Which of these steps are valid? Checking proposed lower bounds for the ¹D° energy of Fe²⁰⁺

In Fe²⁰⁺, N = 6 electrons move around a fixed nucleus of charge Z = 26. In atomic units their nonrelativistic Hamiltonian is H = Σ h_i + Σ 1/r_ij, with h = −½∇² − Z/r and the second sum over the 15 pairs. We bound E, the lowest energy with total spin S = 0, orbital angular momentum L = 2 and odd parity, in the continuum and not just in a basis set. H conserves those and the z components of S and L, so we fix them all. States and levels of H always mean those of this sector. Working is shown rounded, but the final bounds have been verified in interval arithmetic from the exact integrals. Bounds on E are rounded outwards, and other bounds may be too. Some working uses unrounded values, so its last digits may not match, and a number printed as zero may only be small.

Shells and pairs
The levels of h are −Z²/2n², which is −338 for the K shell (1s) and −84.5 for the L shell (2s and 2p). Call everything orthogonal to them external, or X. There h ≥ −Z²/18 = −37.6. The lowest occupation of the shells is K²L⁴, with a one-electron energy of −(3/2)Z² = −1014. Its only ¹D° term comes from the configuration 1s² 2s 2p³. Call it Φ. Here are the hydrogenic pair states, with the mean number of pairs that Φ has in each.
pair | number | ⟨r₁₂⟩ | ⟨1/r₁₂⟩
1s² ¹S | 1 | 0.08413 | 16.25
1s2s ¹S | 1/2 | 0.2373 | 6.027
1s2s ³S | 3/2 | 0.2408 | 4.886
1s2p ¹P° | 3/2 | 0.1965 | 6.757
1s2p ³P° | 9/2 | 0.2070 | 5.869
2s² ¹S | 0 | 0.3256 | 3.910
2s2p ¹P° | 3/2 | 0.2587 | 4.977
2s2p ³P° | 3/2 | 0.3425 | 3.453
2p² ¹S | 0 | 0.2628 | 5.637
2p² ³P | 3/2 | 0.2776 | 4.266
2p² ¹D | 3/2 | 0.2717 | 4.814
The pairs 2s² ¹S and 2p² ¹S have the same symmetry. The element between them is 0.07260 for r₁₂.

The upper bound
Summed over the pairs, the repulsion is 16.25 + (1/2)·6.027 + (3/2)·4.886 + (3/2)·6.757 + (9/2)·5.869 + (3/2)·4.977 + (3/2)·3.453 + (3/2)·4.266 + (3/2)·4.814 = 89.4, so the hydrogenic state has the energy −924.6. With Z − q in place of Z in its orbitals, it has −(3/2)(Z² − q²) + 3.439(Z − q). That is least at q = 1.15, and gives E ≤ −926.5. Hydrogenic orbitals with the separate charges 25.6 for 1s, 24.3 for 2s and 23.4 for 2p, made orthogonal in order of n, give E ≤ −927.9.

A valid lower bound to start from
Bazley's inequality says that 1/r₁₂ ≥ Π(Π r₁₂ Π)⁻¹Π for any projector Π on pair states. For each pair we may choose Π according to where the other electrons are, since that commutes with everything that acts on the pair. Take Π to project on the KK, KL or LL pair states, whichever makes the number of K electrons 2. The resulting Hamiltonian conserves the occupation of the shells. With two K electrons, each pair within the K and L shells keeps a repulsion of 1/⟨r₁₂⟩. The exception is 2s² ¹S with 2p² ¹S, whose 2 × 2 matrix has to be inverted. That gives them 3.273 and 4.055, with −0.9044 between them. All other pairs keep nothing.

Φ keeps a repulsion of 11.89 + (1/2)·4.214 + (3/2)·4.152 + (3/2)·5.090 + (9/2)·4.831 + (3/2)·3.865 + (3/2)·2.919 + (3/2)·3.602 + (3/2)·3.681 = 70.7, which gives an energy of −943.3. Each other occupation that occurs in the sector has a floor under its energy.
occupation | one-electron energy ≥ | lowest term | repulsion kept | floor
K²L³X | −967.1 | 1s² 2s² 2p with 1s² 2p³ ²P° | 47.8 | −919.2
K²L²X² | −920.1 | 1s² 2s² with 1s² 2p² ¹S | 31.6 | −888.5
Of the remaining occupations that symmetry doesn't rule out, K²LX³ has the lowest floor, −852.9.
So −943.4 ≤ E ≤ −927.9. Here, as exercises, are some proposals for other steps that a proof might take. We set them knowing the answers, and any of them may be wrong on purpose. An operator inequality has to hold in every state, so one test function can refute it, but only an argument can confirm it.

Proposal 1
Give both ψ = 1s2s ¹S and the excited pair ψ′ = 1s3s ¹S some repulsion, with 1/r₁₂ ≥ 3.25|ψ⟩⟨ψ| + 1.6|ψ′⟩⟨ψ′|.
Check: The mean distances are 0.2373 and 0.5227, whose inverses are 4.21 and 1.91, so each term would be valid alone. But the two states have the same symmetry, and r₁₂ has an element of size 0.0700 between them. The sum is valid exactly if the 2 × 2 matrix of r₁₂ is at most diag(1/3.25, 1/1.6). The diagonal margins are 0.0704 and 0.102, and their geometric mean, 0.0848, has to be at least that element. So the step is valid. The second coefficient could go up to 1.68.

Proposal 2
Pay for the singularity with Hardy's inequality. For triplet pairs such as 1s2p ³P°, use −½∇₁² − ½∇₂² ≥ 2/r₁₂².
Check: The pair's kinetic energy is that of its centre of mass, which can be as small as we like, plus −∇² in the relative position. A triplet's relative motion has odd angular momentum, at least l = 1. Writing its radial function as y(log r)/√r turns ⟨−∇² − c/r²⟩ into ∫[y′² + ((l + ½)² − c)y²], and y can vary as slowly as we like. So the limit is c = 2.25, and the step is valid. That pair state alone wouldn't have told us, as its two sides are 422.5 and 87.8.

Proposal 3
Raise the floor under external d electrons. Count the d orbitals χ with radial part r² exp(−10r) along with the K and L shells. Then every d orbital orthogonal to all of these has ⟨h⟩ ≥ −21.1.
Check: χ has the weight 0.965 in 3d, at −37.6, and 0.021 in 4d, at −21.1. The combination of those two that is orthogonal to χ has ⟨h⟩ = −(0.021·37.6 + 0.965·21.1)/0.986 = −21.5. So the step is false. In the other direction, an orbital orthogonal to χ has a weight of at most 1 − 0.965 in 3d, and the rest is at −21.1 or above. So ⟨h⟩ ≥ −21.8 is valid.

Proposal 4
Keep part of the repulsion in all the other pair states too. With ψ = 1s² ¹S, V = 1/r₁₂ and Q = 1 − |ψ⟩⟨ψ|, use V ≥ 4.9|ψ⟩⟨ψ| + 0.5QVQ.
Check: Bazley's loss Δ = 16.25 − 1/0.08413 = 4.36 is a Schur complement: it is what the coupling QVψ costs when all of QVQ is there to resist it. With only 0.5 of QVQ left, the cost is Δ/0.5 = 8.73, and it is reached by f = [1 + c(r₁₂ − ⟨r₁₂⟩)]ψ with c = 1/(0.5⟨r₁₂⟩) = 23.8. So ψ can keep up to 7.521, and the step is valid.

Proposal 5
Sharpen Bazley's inequality for the KL and LL pairs of Φ, by letting a pair that leaves its shells attract with strength κ = 6.3. Those pairs now lose Δ = 14.3 of their repulsion, and the parts of ψ/r₁₂ that leave their shells have a total squared norm of σ² = 179. The Schur complement cuts the loss to 1/(1/Δ + κ/σ²) = 9.53. Since −919.2 − κ is still high enough, E ≥ −938.5.
Check: The inequality for each pair is right. But a state pays κ once for every pair whose removal leaves the same shells as removing one of those pairs from K²L⁴. The lowest floor after paying is that of K²L³X, which has five such pairs, and falls to −919.2 − 5·6.3 = −950.7. So the step is unproved, and that floor is all that it gives.

Proposal 6
Let the pair state ψ = 1s2p ¹P° keep more, at the price of an attraction in every other pair state: 1/r₁₂ ≥ 6.01|ψ⟩⟨ψ| − κ(1 − |ψ⟩⟨ψ|), with κ = 5.
Check: This gives up 6.757 − 6.01 = 0.747 in ψ. Test it on f = [1 + c(r₁₂ − ⟨r₁₂⟩)]ψ, which keeps the electrons further apart and has ⟨ψ|f⟩ = 1. With u = ⟨r₁₂⟩⟨1/r₁₂⟩ − 1 = 0.327, its repulsion is ⟨1/r₁₂⟩ − 2cu + c²u⟨r₁₂⟩, and its weight outside ψ is c² times the variance of r₁₂, which is 0.00857. At the worst c, 3.05, we find that ψ must give up at least 0.327²/(0.327·0.196 + 5·0.00857) = 1.00. So the step is false. For a sufficient condition, the Schur complement shows that it is enough to give up 1/(1/Δ + κ/σ²), where Δ = ⟨1/r₁₂⟩ − 1/⟨r₁₂⟩ = 1.67 and σ² = 29.9 is the variance of 1/r₁₂. That comes to 1.30, so the step becomes valid with 5.45 in place of 6.01.

Proposal 7
Use the screened 2p orbitals of charge 23.4, with projector p, in place of the hydrogenic ones. For l = 1, bound the one-electron operator by h ≥ −84.50p − 61(1 − p).
Check: In the screened orbital itself ⟨h⟩ = −83.66, so no harm shows there. But h couples it to other orbitals. Its squared overlap with the true 2p is [4·23.4·26/49.4²]⁵ = 0.9862. In the true orbital the left side is −84.50, and the right side is −84.50·0.9862 − 61·0.0138 = −84.18. So the step is false. To find a valid coefficient, note that h + 61 has one negative level with l = 1, and that the next level of h is −37.56. So the mean of its inverse in the screened orbital is at most G = −0.9862/23.50 + 0.0138/23.44 = −0.04138. Since that is negative, h + 61 ≥ p/G. Any coefficient of p up to −61 + 1/G = −85.17 is therefore valid.